Temple and Schur bounds for Mn₃Ni₂ as an edge-capped cubane

Sites 1, 2 are Ni²⁺ (s = 1); sites 3, 4, 5 are Mn²⁺ (s = 5/2). H = Σ J Sᵢ·Sⱼ over 8 bonds (model values, cm⁻¹):
J = 5 on 2–5
J = 4 on 1–3, 1–4, 1–5, 2–3, 2–4
J = −4 on 1–2
J = 3 on 3–4
Bound E(S), the lowest energy of total spin S, and find the ground state's spin.

Bounds are rounded outwards (lower ones down, upper ones up), and the squared elements w and the terms of Schur's sum are rounded up. Errors and differences come from the printed numbers.

With S(…) summing spins, H is H₀ = −4 S₁·S₂ + 3 S₃·S₄ + 4 S(1,2)·S(3,4,5) plus V = S₂·S₅. If S(1,2), S(3,4) and S(3,4,5) have spins a, b and c, H₀ has Kambe's levels ε = −4 a(a+1) + 1.5 b(b+1) − 2 c(c+1) + 2 S(S+1) − 18.25. Also S₂·S₅ ≥ −1×(5/2 + 1) = −3.5.

By Weyl, a sector's nth level is at least its nth ε − 3.5; ρ is this bound for n = 2. Its first Kambe state has ⟨H⟩ = η ≥ E, where each bond of V adds J × projection factors × the dot product of the groups it joins. V's squared elements w to other states follow from 6j symbols, and only nonzero ones are listed. Temple gives E ≥ η − Σw/(ρ − η) if η < ρ. The Schur complement gives E ≥ L if L < ρ and Σ w/(ε − 3.5 − L) ≤ η − L.

S = 5/2, 42 multiplets: (a, b, c) = (2, 2, 9/2) at ε = −65.25, (2, 3, 9/2) at −56.25, (2, 1, 7/2) at −53.25, (2, 2, 7/2) at −47.25, …
  η = −65.25 + 1×(1/2)×(5/9)×(−11) = −2459/36, between −68.30556 and −68.30555, and ρ = −59.75.
  To (2, 2, 7/2) at −47.25: w < 0.3859
  To (1, 2, 7/2) at −31.25: w < 0.6945
  Temple: E ≥ −68.30556 − 1.0804/8.55555 ≥ −68.4319.
  Schur: L = −68.3482 works, as 0.3859/17.5982 + 0.6945/33.5982 ≤ 0.02193 + 0.02068 = 0.04261 ≤ 0.04264.

S = 7/2, 42 multiplets: (a, b, c) = (2, 3, 11/2) at ε = −64.25, (2, 4, 11/2) at −52.25, (2, 2, 9/2) at −51.25, (2, 3, 9/2) at −42.25, …
  η = −64.25 + 1×(1/2)×(5/11)×(−13) = −2957/44, between −67.20455 and −67.20454, and ρ = −55.75.
  To (2, 3, 9/2) at −42.25: w < 0.5207
  To (1, 3, 9/2) at −26.25: w < 0.8182
  Temple: E ≥ −67.20455 − 1.3389/11.45454 ≥ −67.3215.
  Schur: L = −67.2506 works, as 0.5207/21.5006 + 0.8182/37.5006 ≤ 0.02422 + 0.02182 = 0.04604 ≤ 0.04605.

Diagonalization certifies −68.343720 ≤ E(5/2) ≤ −68.343719. Errors from that upper end, relative to η − E ≈ −68.30555 + 68.343719 = 0.038169, with Schur and Ritz keeping the lowest Kambe states exactly:
  Weyl: ≥ −68.75 (1064%)
  Temple: ≥ −68.4319 (231%)
  1 to 3 states: ≥ −68.3482 (12%), ≤ −68.30555 (100%)
  5 to 9 states: ≥ −68.3449 (3.1%), ≤ −68.3256 (47%)
  16 states: ≥ −68.343725 (0.016%), ≤ −68.343670 (0.13%)
Second-order perturbation theory, −68.30555 − 0.3859/18 − 0.6945/34 ≈ −68.3474, is too low by 9.6% of η − E.

For other spins Weyl gives E(3/2) ≥ −66.75 from (2, 1, 7/2), E(9/2) ≥ −63.75 from (2, 4, 13/2), E(1/2) ≥ −61.75 from (2, 0, 5/2), and no less for the rest. So S = 5/2 is lowest, by between −67.2506 + 68.343719 = 1.093119 and −67.20454 + 68.34372 = 1.13918 cm⁻¹.